Choosing moments to bound the energy of a nine-site piece of the triangular lattice in the Hubbard model

The sites, with one orbital each, lie on a triangular grid:

 1   2   3   4
   5   6       7
         8   9

The 12 nearest-neighbour bonds are 1–2–3–4, 5–6, 8–9, 1–5, 2–5, 2–6, 3–6, 4–7, 6–8 and 7–9. The Hamiltonian is H = −t Σ hᵢⱼ + U Σ nᵢ↑nᵢ↓, where hᵢⱼ = Σσ (c†ᵢσ cⱼσ + h.c.) hops along a bond. Here t = 1 and U = 8, so energies are in units of t.

E₀ is the lowest energy of this finite lattice model with eight electrons. Which of 10 families of constraints raise a lower bound on it most cheaply?

Bounds are rounded outwards (lower ones down, upper ones up), and in the table of candidates, shares between 1.5% and 2% are rounded down. Unless stated otherwise, gaps and percentages come from the printed numbers.

The one-electron levels are −3.080, −1.692, −1.041, −0.688, 0.588, 0.758, 1.347, 1.670 and 2.138, so eight free electrons close a shell below a gap of 1.276, at a total of −13.00. With the interaction, the best determinant found, which breaks spin symmetry with |n↑ − n↓| up to 0.94, gives E₀ ≤ −4.369, and a Lanczos vector of spin 0 over 15,876 determinants gives E₀ ≤ −5.763. Their difference, 1.394, serves as the correlation energy.

A ground state makes the matrix ⟨A†B⟩ positive semidefinite for A, B in any list of operators, and has ⟨A†(Σnᵢ − 8)⟩ = 0, so the least ⟨H⟩ under these conditions is a lower bound. The first list has 1, cᵢσ, nᵢ, nᵢ↑nᵢ↓, cᵢ↑cᵢ↓, the spins Sᵢ and their adjoints. Averaging over spin rotations leaves 270 unknown moments, and the bound is −13.002. No state has the optimal moments found. They make site 8 empty, single and double with probabilities p₀ = 0.000, p₁ = 1.000 and p₂ = 0.000, for which Cauchy–Schwarz limits √(⟨h₆₈⟩² + ⟨h₈₉⟩²) to √(8p₁)(√p₀ + √p₂) = 0.00, yet they have √(1.208² + 1.351²) = 1.81.

At site 3 the equations of motion are
  [c₃↑, H] = −c₂↑ − c₄↑ − c₆↑ + 8n₃↓c₃↑,
  [n₃↓c₃↑, H] = 8n₃↓c₃↑ − (n₃↓c₂↑ − S⁻₃c₂↓ + c†₂↓c₃↑c₃↓) − (n₃↓c₄↑ − S⁻₃c₄↓ + c†₄↓c₃↑c₃↓) − (n₃↓c₆↑ − S⁻₃c₆↓ + c†₆↓c₃↑c₃↓).
They suggest some of these 10 candidates, each taken together with adjoints, spin-rotated images and i ↔ j:
- Hubbard operators: nᵢ↓cᵢ↑ on the 9 sites
- bond hops: c†ᵢσ cⱼσ′ on the 12 bonds
- spin-dressed electrons: Sᶻᵢcⱼ↑ + S⁻ᵢcⱼ↓ on the 12 bonds
- charge-dressed electrons: nᵢcⱼ↑ on the 12 bonds
- pair-dressed holes: c†ⱼ↓cᵢ↑cᵢ↓ on the 12 bonds
- spin twists: Sᵢ×Sⱼ on the 12 bonds
- distant spin dressings: Sᶻᵢcₖ↑ + S⁻ᵢcₖ↓ on the 12 pairs i, k two bonds apart
- distant hops: c†ᵢσ cₖσ′ on the 12 pairs i, k two bonds apart
- two-site density matrices: ρ ⪰ 0 on the 12 bonds
- stationarity conditions: ⟨[H, A†B]⟩ = 0, true of any eigenstate, for A and B of the form cᵢ↑ or nᵢ↓cᵢ↑

Each round tries every candidate left. The table gives the share of the remaining gap that it closes, and in brackets the moments that it adds. Of those that close at least 2% and a third of the round's largest share, the best per added moment is kept. A row ends when its family is kept, and too large means over 3500 moments. Nothing tried in round 6 reaches 2%, so we stop there. Figures for sets whose bounds aren't printed use unrounded values.

candidate | round 1 | round 2 | round 3 | round 4 | round 5 | round 6
Hubbard operators | 82% (108) | 72% (72)
bond hops | 72% (495) | 61% (471) | 7% (471) | 5% (411) | 1% (347) | 1% (296)
spin-dressed electrons | 0% (445) | 32% (409) | 47% (559)
charge-dressed electrons | 50% (435) | 21% (399) | 9% (549) | 14% (890) | 23% (1197)
pair-dressed holes | 46% (410) | 18% (386) | 4% (554) | 9% (895) | 17% (1204) | too large
spin twists | 0% (66) | 21% (66) | 3% (66) | 7% (66) | 0.4% (66) | 0.4% (66)
distant spin dressings | 0% (445) | 17% (445) | 27% (559) | 35% (957)
distant hops | 0.1% (497) | 16% (497) | 1.9% (473) | 11% (409) | 1.7% (349) | 0.1% (299)
two-site density matrices | 44% (36)
stationarity conditions | 0% (144) | 5% (132) | 3% (103) | 1% (103) | 0.2% (103) | 0.5% (103)

round | added | moments | largest block | seconds for the kept set | E₀ ≥ | gap/correlation energy
1 | two-site density matrices | 306 | 18 | 0.1 | −9.833 | 292%
2 | Hubbard operators | 378 | 18 | 0.2 | −6.887 | 81%
3 | spin-dressed electrons | 937 | 42 | 0.6 | −6.358 | 43%
4 | distant spin dressings | 1894 | 66 | 3.6 | −6.148 | 28%
5 | charge-dressed electrons | 3091 | 90 | 15 | −6.060 | 21%

The spin-dressed electrons work together with the two-site density matrices: they raise the bound by under 0.001 in round 1, but by 1.289 in round 2. Once the Hubbard operators are in, the gain from bond hops falls from 2.494 to 0.074. Leaving one family out of the final set multiplies its gap by 1.00 (two-site density matrices), 6.5 (Hubbard operators), 2.5 (spin-dressed electrons), 1.73 (distant spin dressings) and 1.30 (charge-dressed electrons).

Here are some uncertified moments of the optima found, beside the trial state's. Some spin correlations are left out.

moment | round 1 | round 2 | round 5 | trial state
⟨n₁⟩ | 0.791 | 0.880 | 0.890 | 0.883
⟨n₂⟩ | 0.714 | 0.756 | 0.732 | 0.688
⟨n₃⟩ | 0.943 | 0.877 | 0.874 | 0.875
⟨n₄⟩ | 0.992 | 0.951 | 0.949 | 0.966
⟨n₅⟩ | 0.727 | 0.828 | 0.842 | 0.835
⟨n₁↑n₁↓⟩ | 0.018 | 0.026 | 0.027 | 0.026
⟨n₂↑n₂↓⟩ | 0.015 | 0.039 | 0.033 | 0.032
⟨n₃↑n₃↓⟩ | 0.038 | 0.036 | 0.040 | 0.040
⟨n₄↑n₄↓⟩ | 0.057 | 0.035 | 0.036 | 0.036
⟨n₅↑n₅↓⟩ | 0.016 | 0.031 | 0.031 | 0.031
⟨h₁₂⟩ | 0.905 | 0.775 | 0.657 | 0.595
⟨h₁₅⟩ | 0.992 | 0.865 | 0.829 | 0.888
⟨h₂₃⟩ | 0.812 | 0.805 | 0.715 | 0.703
⟨h₂₅⟩ | 0.954 | 0.767 | 0.793 | 0.835
⟨h₂₆⟩ | 0.855 | 0.752 | 0.752 | 0.854
⟨S₁·S₂⟩ | – | – | −0.122 | −0.039
⟨S₁·S₅⟩ | – | – | −0.380 | −0.424
⟨S₂·S₃⟩ | – | – | −0.124 | −0.100
⟨S₂·S₅⟩ | – | – | −0.140 | −0.167

The mean occupations per one-electron orbital, each rounded on its own, are:

level | round 1 | round 2 | round 5 | trial state
−3.080 | 1.955 | 1.860 | 1.735 | 1.736
−1.692 | 1.976 | 1.686 | 1.585 | 1.566
−1.041 | 1.901 | 1.454 | 1.482 | 1.435
−0.688 | 1.933 | 1.329 | 1.429 | 1.396
0.588 | 0.061 | 0.633 | 0.532 | 0.466
0.758 | 0.074 | 0.542 | 0.504 | 0.539
1.347 | 0.063 | 0.267 | 0.277 | 0.348
1.670 | 0.019 | 0.145 | 0.202 | 0.231
2.138 | 0.018 | 0.084 | 0.255 | 0.282

With the multipliers checked in interval arithmetic, the families kept give −6.060 ≤ E₀ ≤ −5.763. For other values of U, here is the bracket with the first list and Hubbard operators, and the share of it that one more family closes.

U | −8 | −2 | 1 | 2 | 4 | 16
E₀ ≤ | −35.737 | −17.184 | −11.319 | −9.903 | −7.829 | −4.366
E₀ ≥ | −36.727 | −17.490 | −11.411 | −10.221 | −8.664 | −5.740
bond hops | 0.1% | 0.2% | 1% | 3% | 7% | 4%
spin-dressed electrons | 11% | 27% | 54% | 56% | 54% | 56%
charge-dressed electrons | 27% | 26% | 25% | 22% | 17% | 25%
pair-dressed holes | 13% | 12% | 9% | 6% | 4% | 3%
spin twists | 0% | 0% | 0% | 0% | 0% | 0%
distant spin dressings | 3% | 20% | 30% | 30% | 29% | 35%
distant hops | 0% | 0% | 0% | 0% | 0% | 0%
two-site density matrices | 1% | 0% | 0% | 0% | 2% | 32%
stationarity conditions | 0.2% | 0.2% | 1% | 1% | 1% | 1%